The anatomy of a DQG certificate for quartet CoS at 3.4 Å, (13e, 9o)

The bond is stretched from 1.98 to 3.4 Å. H is the Coulomb Hamiltonian of 13 electrons in the 9 natural orbitals of a ⁴A₁ CASSCF/cc-pVDZ solution, with 15 inner orbitals (9 a₁, 3 b₁, 3 b₂) kept full. This finite model is defined by its integrals in double precision, and its lower bounds say nothing about the continuum.

Orbitals (C2v labels; main atomic weights):
1 (b₂): S 3pπ
2 (a₁): σ; S 3p 78%, Co 4s 18%
3 (b₁): Co 3dπ
4 (a₁): Co 3d
5 (b₂): Co 3dπ
6 (a₂): Co 3dδ
7 (a₁): σ*; Co 4s 71%, S 3p 11%, non-valence 11%
8 (b₁): S 3pπ
9 (a₁): Co 3d

The determinant Φ with occupations |222211210⟩ and unpaired spins up lies at −1778.5054 hartree. E is H's lowest quartet eigenvalue, in millihartree (mEh) from there, and −E will be called the correlation energy. Which spin and symmetry blocks of the D, Q and G conditions carry the lower bound, and which squares hold its slack?

Energy bounds are rounded outwards (lower ones down, upper ones up). The gaps and percentages that follow come from the printed numbers, except the channels' shares in Φ and Ψ, which are rounded to add up to 100%.

⟨H⟩ is linear in the one- and two-electron density matrices (the moments), so its minimum under conditions that every state obeys is a lower bound, here certified in interval arithmetic. The minimizing moments are called the optimum. With annihilators a, occupations n = a†a and their total N, ⟨B†B⟩ ≥ 0 for any linear combination B of monomials aa (D), a†a† (Q) or a†a (G). For aaa (T1) or a†aa (T2), the three-electron terms cancel in ⟨B†B + BB†⟩ ≥ 0. T2′ is ⟨B†B + CC†⟩ ≥ 0, where C is of type a†aa and B adds single annihilators to it. The moments are averaged over the quartet (Φ's and Ψ's below, too), and obey the sum rules ⟨S²⟩ = 15/4 and ⟨X(N − 13)⟩ = 0 for X = 1 or a†a. So the 13 electrons form 45/2 singlet and 111/2 triplet pairs, and the 5 holes 5/2 and 15/2. The singlet operators are P(p,q) = (a_p↑a_q↓ + a_q↑a_p↓)/√2, P(p,p) = a_p↑a_p↓ and C(p,q) = (a†_p↑a_q↑ + a†_p↓a_q↓)/√2, and the triplets are represented by R(p,q) = a_p↑a_q↑ and M(p,q) = a†_p↑a_q↓. Each condition thus splits into a singlet and a triplet channel, which are matrices with a row for each operator.

Full CI (240 ⁴A₁ functions) gives a state Ψ with the leading weights |222211111⟩ 0.961, |221122111⟩ 0.028, |212211211⟩ 0.0053, |222211210⟩ 0.0026, |222211012⟩ 0.0017, |212211112⟩ 0.00044 and occupations 2.000, 1.994, 1.972, 1.972, 1.028, 1.028, 1.007, 1.000, 0.999. Φ has little weight in it, so the correlation energy here includes a change of configuration. Another quartet lies only about 3.4 mEh higher, so an optimum may resemble a mixture of states more than Ψ. Ψ proves E ≤ −384.68 and is numerically exact, so a lower bound's gap to that is its own slack. DQG gives E ≥ −424.4 in 0.2 s, a gap of 39.72 mEh, or 10% of the correlation energy.

The multipliers found write H − L = Σ w B†B, with L the bound and w ≥ 0 in mEh, up to the sum rules and the spin average. So in Φ the squares add up to −L = 424.4 mEh. These are the largest, with the leading terms of each normalized B (all such details are uncertified).
block | terms of B that annihilate Φ | its other terms | w | ⟨B†B⟩ in Φ | product
G singlet A₁ | −0.24 C(9,9) − 0.17 C(2,7) − 0.13 C(7,9) + … | 0.58 C(8,8) + 0.45 C(2,2) − 0.27 C(6,6) − 0.27 C(5,5) − 0.26 C(4,4) + … | 1395 | 0.15 | 209
Q singlet A₁ | 0.44 P†(3,3) + 0.42 P†(5,5) + 0.42 P†(6,6) + … | 0.44 P†(9,9) | 145 | 0.19 | 27.6
G singlet A₁ | 0.73 C(1,5) − 0.27 C(2,7) + 0.18 C(7,9) + … | −0.53 C(7,7) + 0.19 C(8,8) + 0.17 C(9,7) + … | 127 | 0.19 | 24.1
G singlet A₁ | 0.66 C(1,5) + 0.29 C(2,7) − 0.21 C(7,9) + … | 0.56 C(7,7) − 0.21 C(8,8) − 0.13 C(5,5) − 0.11 C(1,1) − 0.10 C(9,7) + … | 86.9 | 0.24 | 20.9
That is 66% of the sum.

In Ψ they add up to the gap, and the bound would be exact if every B annihilated Ψ. These are the largest there.
block | terms of B that annihilate Φ | its other terms | w | ⟨B†B⟩ in Ψ | product
G singlet A₂ | 0.50 C(3,5) + 0.50 C(6,9) + 0.22 C(4,6) + … | 0.45 C(9,6) + 0.42 C(5,3) + 0.19 C(6,4) + 0.13 C(6,7) + … | 79.7 | 0.14 | 11.2
G singlet A₁ | −0.24 C(9,9) − 0.17 C(2,7) − 0.13 C(7,9) + … | 0.58 C(8,8) + 0.45 C(2,2) − 0.27 C(6,6) − 0.27 C(5,5) − 0.26 C(4,4) + … | 1395 | 0.0068 | 9.49
G singlet A₁ | 0.57 C(4,9) + 0.15 C(1,5) + 0.14 C(4,7) + … | −0.45 C(6,6) + 0.45 C(5,5) + 0.41 C(9,4) − 0.13 C(4,4) + 0.11 C(7,7) + … | 80.3 | 0.094 | 7.55
G singlet B₂ | 0.49 C(3,6) − 0.41 C(5,9) + 0.36 C(4,5) + … | 0.42 C(6,3) − 0.42 C(9,5) + 0.28 C(5,4) + … | 80.6 | 0.085 | 6.85
That is 88% of the sum.

Each channel's share of those two sums, over all its squares before rounding, and the bound without it:
channel | rows | in Φ | in Ψ | E ≥ without it | factor on the gap
D singlet | 45 | 2% | < 1% | −424.5 | ×1.00
D triplet | 36 | < 1% | < 1% | −424.4 | ×1.00
Q singlet | 45 | 23% | 5% | −545.1 | ×4.04
Q triplet | 36 | < 1% | < 1% | −425.5 | ×1.03
G singlet | 81 | 75% | 94% | −1547 | ×29.3
G triplet | 81 | < 1% | 1% | −424.6 | ×1.01

Without the G singlet, the optimum violates G, for example on orbitals 7 [σ*] and 9 [Co 3d]. Take B₁ = a†₉↑a₇↑ and B₂ = a†₉↓a₇↓.
rounded mean of | Ψ | optimum
B₁†B₁ = n₇↑(1−n₉↑) = n₇↑ − n₇↑n₉↑ | 0.174 | 0.011
B₂†B₂ = n₇↓(1−n₉↓) = n₇↓ − n₇↓n₉↓ | 0.174 | 0.011
B₁†B₂ = a†₇↑a₉↑a†₉↓a₇↓ = −a†₇↑a†₉↓a₉↑a₇↓ | −0.158 | −0.222
In the last column the cross term's size exceeds the Cauchy–Schwarz limit √(0.011×0.011) = 0.011. For B = B₁ + B₂, ⟨B†B⟩ = 0.011 + 0.011 − 2×0.222 = −0.422, against 0.032 in Ψ.

Without the Q singlet, the optimum violates Q, for example on orbital 3 [Co 3dπ]. For B = a†₃↑a†₃↓, B†B = (1−n₃↑)(1−n₃↓) = 1 − n₃↑ − n₃↓ + n₃↑n₃↓ has the rounded mean 0.000 in Ψ, but −0.122 in that optimum.

Dropping a single symmetry block of G gives these lower bounds, and factors on the gap.
symmetry | rows | singlet | triplet
A₁ | 25 | −1546 (×29.2) | −424.6 (×1.01)
A₂ | 16 | −432.6 (×1.21) | −424.4 (×1.00)
B₁ | 20 | −432.2 (×1.20) | −424.4 (×1.00)
B₂ | 20 | −431.9 (×1.19) | −424.4 (×1.00)

Adding three-index channels to DQG, one at a time:
added | rows | E ≥ | gap closed | seconds
T1 doublet | 240 | −421.8 | 6.5% | 0.5
T1 quartet | 84 | −424.4 | 0% | 0.3
T2′ doublet | 738 | −397.44 | 68% | 3.4
T2′ quartet | 324 | −424.3 | 0.3% | 0.6
all four | 1386 | −395.96 | 72% | 3.9